Electrons at fillings 1/4, 3/8 and 2/3 of graphene's N = 1 Landau level, between two metal gates

Spin-polarized electrons on the infinite plane are confined to graphene's N = 1 Landau level, with ν particles per flux quantum. Lengths are in magnetic lengths ℓ, and energies in e²/ℓ. Metal planes lie at distance 0.8 on both sides. The pair potential is v(r) = Σⱼ (−1)ʲ/√(r² + 2.56j²), summed over all integers j, with transform v̂(k) = 2π tanh(0.8k)/k. The level's form factor is F = 1 − (1/4)x, with x = k². We bound ε, the least interaction energy per particle less the uniform mean field, in this projected model.

Bounds are rounded outwards: lower ones and their terms down, and upper ones (the trial states' energies) up. Gaps and percentages come from the printed numbers.

The guiding centres Rⱼ have a structure factor s = ⟨|Σⱼ exp(ik·Rⱼ)|²⟩/N ≥ 0, averaged over angles and without the mean density's peak. Write x = k² and [f] = ∫s f exp(−x/2) dx. A particle has on average aₘ = 2ν − 2(−1)ᵐ + [Lₘ] ≥ 0 partners of relative angular momentum m, with Laguerre's Lₘ(x). The statistics make aₘ = 0 for even m. Pairs of holes can't be negative in number either, so aₘ ≥ 8 − 4/ν for odd m. With U = (1 − (1/4)x)² v̂/(4π), ε = ε₀ + [U]/2, where ε₀ = −½∫U exp(−x/2) dx = −0.162745, rounded down. Since s ≥ 0, any W ≤ U has [W] ≤ [U]. A certificate is a W whose moment the constraints bound from below. Interval arithmetic proves each inequality for all x > 0.

Those are the pair constraints. For three-fermion operators O, ⟨O†O + OO†⟩ ≥ 0 gives matrix conditions on the same unknowns. T2 is for a pair with odd m and a hole with angular momentum j about it, up to some m + j. Its diagonal is aₘ/4 + [ψ] ≥ 1, where ψ = 2(i!/(i + l)!) xˡ Lᵢ⁽ˡ⁾(x)² exp(−x/2), i = min(m, j) and l = |m − j|. T1 is for three particles, up to some total angular momentum, and starts with 3a₁ + a₃ ≥ 16 − 16/(3ν).

ν = 1/4. Use T2 for m = 1 and j = 2, with ψ = x(2 − x)² exp(−x/2).
W = 0.1906L₀ + 0.084775L₁ + 0.0331L₂ + 0.0032L₃ + 0.0099ψ = 0.311675 − 0.160575x + 0.0427x²/2 − 0.0032x³/6 + 0.0099ψ ≤ U

x | 0.5 | 1 | 2 | 4 | 6.7 | 9.8 | 15
U | 0.2773 | 0.1868 | 0.0717 | 0 | 0.0853 | 0.3314 | 0.9723
W | 0.2453 | 0.1779 | 0.0717 | −0.0017 | 0.0852 | 0.3305 | 0.9207

So [W] = 0.28135 − 0.62335ν + 0.0823a₁ + 0.0032a₃ + 0.0099(a₁/4 + [ψ] − 1), and ε ≥ −0.16275 + 0.06275 = −0.10000.

ν = 3/8.
W = 0.1852L₀ + 0.0786L₁ + 0.0354L₂ + 0.0052L₃ = 0.3044 − 0.165x + 0.051x²/2 − 0.0052x³/6 ≤ U

x | 0.5 | 1 | 2 | 2.7 | 4 | 8 | 15
U | 0.2773 | 0.1868 | 0.0717 | 0.0278 | 0 | 0.1730 | 0.9723
W | 0.2282 | 0.1640 | 0.0695 | 0.0277 | −0.0031 | 0.1727 | 0.6419

So [W] ≥ 0.05454 + 0.063a₁ + 0.0052(3a₁ + a₃ − 16/9), and ε ≥ −0.16275 + 0.02727 = −0.13548.

ν = 2/3. Use T2 for m = 1 and j = 2, with ψ = x(2 − x)² exp(−x/2). The optimum with pair constraints alone violates it, with a₁/4 + [ψ] = 0.925.
W = 0.1866L₀ + 0.082175L₁ + 0.032L₂ + 0.0029L₃ + 0.0095ψ = 0.303675 − 0.154875x + 0.0407x²/2 − 0.0029x³/6 + 0.0095ψ ≤ U

x | 0.5 | 1 | 2.3 | 5.1 | 7 | 11.8 | 15
U | 0.2773 | 0.1868 | 0.0499 | 0.0159 | 0.1033 | 0.5490 | 0.9723
W | 0.2396 | 0.1744 | 0.0499 | 0.0154 | 0.1011 | 0.5450 | 0.9414

So [W] = 0.03705 + 0.0714(a₁ − 2) + 0.0001(a₃ − 2) + 0.0095(a₁/4 + [ψ] − 1) + 0.0028(3a₁ + a₃ − 8), and ε ≥ −0.16275 + 0.01852 = −0.14423.

Upper bounds come from Hartree–Fock states. Uniform occupation gives νε₀, and each density wave adds its direct energy less its exchange. Laughlin's 1/p state has aₘ = 0 for m < p, so its energy is at most the largest that the constraints then allow. Each crystal starts as named and is iterated towards self-consistency, which changes its pattern where marked. Three crystals that converged poorly are left out.

State | ν = 1/4 | ν = 3/8 | ν = 2/3
uniform occupation | −0.0406 | −0.0610 | −0.1084
stripes | −0.0793 (period 4.1) | −0.1016 (period 3.9) | −0.1289 (period 3.9)
triangular Wigner crystal | −0.0913 | −0.1117 | −0.1348 (of holes)
triangular crystal of 2-particle bubbles | −0.0834 (relaxed to a honeycomb) | −0.0876 | −0.1195 (of holes)
Laughlin fluid | −0.0764 (1/3 with quasiholes) | – | –
domains of Laughlin's 1/3 and 2/3 | – | −0.1026 | −0.1362

Optimized lower bounds follow, first from the pair constraints up to a given m, and last with one group of them left out.

Constraints | ν = 1/4 | ν = 3/8 | ν = 2/3 | Time
s ≥ 0 alone | −0.1628 | −0.1628 | −0.1628 | –
m ≤ 1 | −0.1408 | −0.1566 | −0.1575 | 0.03 s
m ≤ 3 | −0.1006 | −0.1390 | −0.1449 | 0.04 s
m ≤ 5 | −0.0986 | −0.1371 | −0.1449 | 0.04 s
m ≤ 7 | −0.0986 | −0.1371 | −0.1449 | 0.05 s
m ≤ 11 | −0.0985 | −0.1361 | −0.1445 | 0.1 s
m ≤ 15 | −0.0984 | −0.1361 | −0.1443 | 0.1 s
m ≤ 19 | −0.0984 | −0.1361 | −0.1442 | 0.1 s
pairs and T1 to 15 | −0.0984 | −0.1346 | −0.1442 | 0.2 s
pairs and T2 to 4 | −0.0984 | −0.1361 | −0.1437 | 0.1 s
pairs and T2 to 10 | −0.0981 | −0.1316 | −0.1420 | 0.4 s
pairs and T1 to 15 and T2 to 16 | −0.0975 | −0.1314 | −0.1418 | 1.2 s
m ≤ 19 without the statistics' zeros | −0.0985 | −0.1387 | −0.1448 | –
m ≤ 19 without aₘ ≥ 0 | −0.1565 | −0.1575 | −0.1442 | –
m ≤ 19 without hole pairs | – | – | −0.1600 | –

With gaps relative to the best trial state's gain over uniform occupation:
At ν = 1/4, −0.0975 ≤ ε ≤ −0.0913 (12%); T1 and T2 close 13% of the gap that pairs leave.
At ν = 3/8, −0.1314 ≤ ε ≤ −0.1117 (39%); T1 and T2 close 19% of the gap that pairs leave.
At ν = 2/3, −0.1418 ≤ ε ≤ −0.1362 (20%); T1 and T2 close 30% of the gap that pairs leave.

The first amplitudes at the relaxations' optima are uncertified, and 0 means under 0.0005.

m | 1 | 3 | 5 | 7
pseudopotential Vₘ | 0.103 | 0.0135 | 0.00199 | 0.000412
ν = 1/4: aₘ with pair constraints | 0 | 0 | 0.60 | 5.27
with T1 and T2 | 0 | 0 | 2.10 | 1.93
in the best trial state | 0.06 | 0.54 | 1.42 | 1.78
ν = 3/8: aₘ with pair constraints | 0 | 1.37 | 4.63 | 0.56
with T1 and T2 | 0 | 2.38 | 2.22 | 1.18
in the best trial state | 0.46 | 1.80 | 2.13 | 1.34
ν = 2/3: aₘ with pair constraints | 2.00 | 2.19 | 4.48 | 2.44
with T1 and T2 | 2.00 | 2.71 | 3.28 | 2.72